Two-mode Dicke model of 2 + 20 qubits with a direct dipole coupling

Qubits with Pauli matrices X, Y, Z form groups of N = 2 and 20, and Σₛ sums over group s. They couple to two untruncated modes through q = a + a†, q′ = b + b† and yₛ = ΣₛXᵢ/√Nₛ. In units of a's quantum,
H = a†a + 2.25b†b + Σ₁Zᵢ + 2Σ₂Zᵢ + 0.2qy₁ + 0.4qy₂ − 0.4q′y₁ + 0.5q′y₂ + 0.25y₁y₂.
Enclose the ground energy E over all spin sectors, and ⟨q²⟩.

Bounds and percentage ranges are rounded outwards (lower ends down, upper ends up), and product states' energies are rounded up. Gaps and percentage errors come from the printed numbers.

With |A|² = A†A, a†a = |a − a†|²/4 + q²/4 − 1/2, so the commuting coordinates x = (q, q′, y₁, y₂) have the potential xᵀKx/4, with K = [1, 0, 0.4, 0.8; 0, 2.25, −0.8, 1; 0.4, −0.8, 0, 0.5; 0.8, 1, 0.5, 0]. The qubits' splittings are Δ = 2, 4. If each group were an oscillator (Holstein–Primakoff), the squared frequencies would be the eigenvalues of diag(1, 2.25, 2, 4)(K + diag(0, 0, 2, 4)), so z⁴ − 26.0625z³ + 173.5525z² − 341.385z + 172.0638 = 0 and z ≈ 0.775, 2.12, 6.17, 17.0. The unrounded roots estimate E as (Σ√z − 9.25)/2 − 42 ≈ −42.15378. A product state with ⟨X⟩ = 0, 0, and each mode in its best Gaussian state, gives E ≤ −42.00000. Ritz's method on 19488 permutation-symmetric states about it gives E ≤ −42.15029, a gain of C ≈ 0.150.

From below, subtract |A|²/4 for one operator A on each mode and each qubit, as if the ground state were a Gaussian in x.
For a: A = (a − a†) + 0.93q − 0.02q′ + 0.11y₁ + 0.16y₂. Its commutator leaves (0.93 − 1)/2 = −0.035.
For b: A = 1.5(b − b†) − 0.03q + 1.43q′ − 0.32y₁ + 0.26y₂. Its commutator leaves (2.145 − 2.25)/2 = −0.0525.
For a qubit of group 1: A = −icY + 1.46(X − y₁/√2) + (0.16q − 0.29q′ + 1.4y₁ + 0.13y₂)/√2. Its own X has the weight 1.46 + (1.4 − 1.46)/2 = 1.43, so c = 2/1.43 ≈ 1.3986 makes the commutator supply Z. In the sum over the group, Σ(X − y/√N)² = N − y² and its cross terms cancel, so the group costs 2(c² + 1.46²)/4 ≤ 2.04385.
For a qubit of group 2: A = −icY + 2.01(X − y₂/√20) + (0.32q + 0.34q′ + 0.19y₁ + 1.98y₂)/√20. Its own X has the weight 2.01 + (1.98 − 2.01)/20 = 2.0085, so c = 4/2.0085 ≈ 1.991536, and the cost is 20(c² + 2.01²)/4 ≤ 40.03158.
Let W's rows be the linear forms in x that end each A. What is left of K is
K + diag(0, 0, 1.46², 2.01²) − WᵀW = [0.0062, −0.0009, 0.0033, 0.0046; −0.0009, 0.005, 0.0012, −0.0041; 0.0033, 0.0012, 0.021, 0.0074; 0.0046, −0.0041, 0.0074, 0.0096].
That is positive semidefinite, with the nonzero pivots 0.0062, 0.0049, 0.019, 0.0018, so E ≥ −0.035 − 0.0525 − 2.04385 − 40.03158 = −42.16293.

With more digits, and with parts of W left out:
restriction | lower bound | gap/C | time
no x in the modes' A (adiabatic) | −43.636 | 9.9 | 10 ms
W diagonal | −43.622 | 9.8 | 10 ms
no q or q′ in the qubits' A | −42.422 | 1.8 | 10 ms
no y in the modes' A | −42.248 | 0.65 | 10 ms
no restriction | −42.15119 | 0.0060 | 10 ms
The oscillator estimate is too low by 1.7% to 2.4% of C.

Re-optimized squares give H + 0.05q² ≥ −42.09851 and H − 0.05q² ≥ −42.21102. Subtracting E ≤ −42.15029 and dividing shows 1.0356 ≤ ⟨q²⟩ ≤ 1.2146 in the ground state, where a's vacuum has 1.

With one thing changed, and C taken afresh in each row:
change | product state's ⟨X⟩ | its energy | oscillator estimate | E | gap/C
mode–qubit couplings × 0.25 | 0, 0 | −42.000000 | −42.018679 | [−42.018602, −42.018583] | 0.0010
× 0.5 | 0, 0 | −42.000000 | −42.043717 | [−42.043452, −42.043376] | 0.0018
× 0.75 | 0, 0 | −42.00000 | −42.08747 | [−42.08660, −42.08630] | 0.0035
× 1.5 | 0, 0 | −42.0000 | −42.3974 | [−42.3765, −42.3693] | 0.019
× 2 | 0.768, −0.508 | −42.648 | unstable | [−43.337, −43.081] | 0.59
each N × 4 | 0, 0 | −168.00000 | −168.15378 | [−168.15310, −168.15282] | 0.0018
each N × 20 | 0, 0 | −840.000000 | −840.153777 | [−840.153668, −840.153580] | 5.7e-4